Weighted clusters for the spin-1/2 Heisenberg model on a six-coordinated hexagonal net, J = (1, 0.2)

Spins 1/2 sit on an infinite six-coordinated hexagonal net. Its 3D cell has six sites (A1 to A6), and A2(0,1,0) is A2 shifted by (0,1,0) cells. Each cell's 18 bonds form two symmetry classes:
class 1, J₁ = 1: A1–A2, A1–A2(0,1,0), A1–A3, A1–A3(1,1,0), A2–A3, A2–A3(1,0,0), A4–A5, A4–A5(−1,0,0), A4–A6, A4–A6(−1,−1,0), A5–A6, A5–A6(0,−1,0) (making sheets)
class 2, J₂ = 0.2: A1–A4(1,1,1), A1–A5, A2–A4, A2–A6(0,−1,1), A3–A5(−1,0,1), A3–A6 (making chains)
H = Σ J Sᵢ·Sⱼ counts each bond once, with ħ = 1. Bound the ground-state energy per site, e.

Bounds are rounded outwards (lower ones down, upper ones up), and a tiny safety margin can shift even round values. Unless stated otherwise, gaps and percentages come from the printed numbers.

Let c₁, c₂ be the means of ⟨S·S⟩ over each class. Then e = 2c₁ + 0.2 c₂. Adding angular momenta shows 4c₁ + 2c₂ ≥ −2 on a six-arm star (A1, A2, A3, A5, A2(0,1,0), A3(1,1,0), A4(1,1,1)) and 3c₁ ≥ −3/4 on a triangle (A1, A2, A3). Multiplying by 0.1 and 8/15 and summing gives e ≥ −0.6000.

Any state bounds e from above. These repeat a unit along the given cell vectors, perhaps with commuting or disjoint gates on top, so that interval arithmetic can evaluate them on the infinite lattice.
optimized unit | repeated by | e ≤
18 unentangled spins | (2,1,0) (1,2,0) (0,0,1) | −0.3 + 10⁻⁶
18 spins with 54 commuting gates exp(−iθSᶻSᶻ), one a bond, in local axes | (2,1,0) (1,2,0) (0,0,1) | −0.4138
two 12-site clusters | (2,0,0) (1,2,0) (0,0,1) | −0.3990
two 9-site clusters joined by four 3-site gates | (2,1,0) (1,2,0) (0,0,1) | −0.4262

For Anderson's cluster bound, spread one cell's total couplings, 12 for c₁ and 1.2 for c₂, over the matching terms in a cluster, to make an operator W. Averaged over its symmetry copies, ⟨W⟩ = 6e in the ground state, so e ≥ λ/6 for its lowest eigenvalue λ. The weights can be tuned, and other terms added with weights that cancel over equivalent places, since neither changes that average. These are five of 46 clusters tried with tuned weights, each the best trade-off of bound and simplicity in its size range, except IV, picked as a weaker contrast:
I, a class-1 bond with three of its nine neighbours: A1, A2, A3, A3(1,0,0), A4
II, a class-1 bond with six of its nine neighbours: A1, A2, A3, A3(1,0,0), A1(0,−1,0), A3(1,1,0), A2(0,1,0), A5
III, a class-1 bond with its nine neighbours: A1, A2, A3, A5, A4, A3(1,0,0), A1(0,−1,0), A3(1,1,0), A2(0,1,0), A4(1,1,1), A6(0,−1,1)
IV, a class-1 triangle with nine of its twelve neighbours: A1, A2, A3, A4, A5, A6, A2(0,1,0), A3(1,0,0), A1(−1,−1,0), A1(0,−1,0), A2(−1,0,0), A3(1,1,0)
V, a class-1 bond with its nine neighbours and two further sites: A1, A2, A3, A5, A4, A3(1,0,0), A1(0,−1,0), A3(1,1,0), A2(0,1,0), A6, A4(1,1,1), A6(0,−1,1), A6(0,0,1)

The table has certified lower bounds on e, with the number of free weights in brackets. The gap is from a row's best bound to the best trial state's energy, relative to that energy's magnitude, 0.4262.
cluster | sites | bonds by class | equal weights | tuned weights | added pair terms | added four-site terms | gap | seconds
I | 5 | 4+1 | −0.7680 | −0.5744 (3) | none free | none free | 35% | <0.1
II | 8 | 9+1 | −0.6501 | −0.5263 (8) | −0.5214 (13) | −0.5151 (34) | 21% | 0.3
III | 11 | 10+4 | −0.6526 | −0.5077 (12) | −0.4996 (31) | not run | 17% | 2
IV | 12 | 15+3 | −0.5942 | −0.5112 (4) | −0.5112 (5) | −0.5072 (14) | 19% | 0.7
V | 13 | 13+6 | −0.6271 | −0.5067 (17) | −0.4985 (52) | not run | 17% | 13
On V, tuned weights close 60% of the gap from −0.6271 and added pair terms 4.1%. The 11 sites of III beat the 12 of IV by 0.0076.

Number the sites of III from 1 to 11. Each row's terms share its weight evenly.
for | terms | equal weight | mean in a ground state of that W | tuned weight
c₁ | 1–2 | 1.2 | −0.027 | 2.111
c₁ | 1–3 | 1.2 | −0.354 | 1.485
c₁ | 1–8 | 1.2 | 0.000 | 1.322
c₁ | 1–9 | 1.2 | 0.000 | 1.322
c₁ | 2–3 | 1.2 | −0.354 | 1.485
c₁ | 2–6 | 1.2 | 0.000 | 1.321
c₁ | 2–7 | 1.2 | 0.000 | 1.321
c₁ | 4–5 | 1.2 | −0.737 | −0.038
c₁ | 6–7 | 1.2 | −0.750 | 0.835
c₁ | 8–9 | 1.2 | −0.750 | 0.836
c₂ | 1–4 | 0.3 | −0.070 | 0.309
c₂ | 1–10 | 0.3 | −0.512 | 0.291
c₂ | 2–5 | 0.3 | −0.070 | 0.309
c₂ | 2–11 | 0.3 | −0.512 | 0.291
Equal weights let c₁ be −0.750 on 8–9 but 0.000 on the equivalent 2–6. Tuning gives these two terms the weights 0.84 and 1.3, and both means become −0.236 in a mixture of the tuned W's lowest states. For total Sᶻ = 1/2, 3/2, 5/2, 7/2, 9/2, W's lowest levels are −3.0459, −3.0459, −3.0452, −3.0179, −1.4010, and no other sector goes below the least of them. With these rounded weights, interval Cholesky factorization proves W ≥ −3.0460, so e ≥ −0.5077.

That optimum still tells apart operators that the lattice makes equivalent. Added terms equalize the sets (a), (b) and (c) in turn, each the best of up to four tried, using five of the 19 further free weights.
set | added terms | mean just before its turn | weight
(a) | S·S on 1–7 | 0.081 | −0.027
(a) | S·S on 2–9 | 0.081 | 0.159
(a) | S·S on 3–6 | −0.080 | −0.115
(a) | S·S on 3–8 | −0.080 | −0.017
(b) | S·S on 2–8 | −0.013 | 0.122
(b) | S·S on 3–7 | −0.154 | −0.122
(c) | S·S on 6–9 | 0.008 | 0.026
(c) | S·S on 10–11 | −0.201 | −0.026
The 14 earlier weights are now 2.273, 1.631, 1.15, 1.176, 1.636, 1.297, 1.275, 0.004, 0.842, 0.716, 0.287, 0.279, 0.32, 0.314. With this rounding, W ≥ −3.0145, so e ≥ −0.5025, a gain of 0.0052. With unrounded weights, the three steps bring 54%, 40% and 6% of the gain. The table's −0.4996 comes from a separate certificate, with all 31 free weights tuned to seven decimals.

The best lower bound is the table's entry for V with added pair terms, whose certificate isn't printed. So −0.4985 ≤ e ≤ −0.4262, which is 0.1262 to 0.1985 below the unentangled state's −0.3. Diagonalizing 18 sites with periods (2,1,0) (1,2,0) (0,0,1) gives an uncertified −0.4743.
uncertified mean | optimum of cluster V | best trial state | difference × coefficient in e
c₁ | −0.2305 | −0.1987 | 0.0636
c₂ | −0.1870 | −0.1442 | 0.0086
The last column adds up to 0.0722, which differs from cluster V's gap of 0.0723 owing to rounding.

Retuning cluster V, without added terms, at other values of J₂ gives these bounds, beside its uncertified means:
J₂ | e ≥ | c₁ | c₂
−0.4 | −0.5429 | −0.23 | 0.19
−0.2 | −0.5079 | −0.24 | 0.16
0 | −0.4815 | −0.24 | 0.02
0.4 | −0.5541 | −0.22 | −0.29
0.6 | −0.6181 | −0.20 | −0.35
1 | −0.7702 | −0.18 | −0.40
Used as a trial state at another J₂, the original ground state has energy e + (c₂)(J₂ − 0.2), which can't be below that row's bound. Since e ≤ −0.4262, J₂ = 1 gives c₂ ≥ (−0.7702 + 0.4262)/0.8 ≥ −0.430 and J₂ = −0.4 gives c₂ ≤ (−0.5429 + 0.4262)/(−0.6) ≤ 0.195.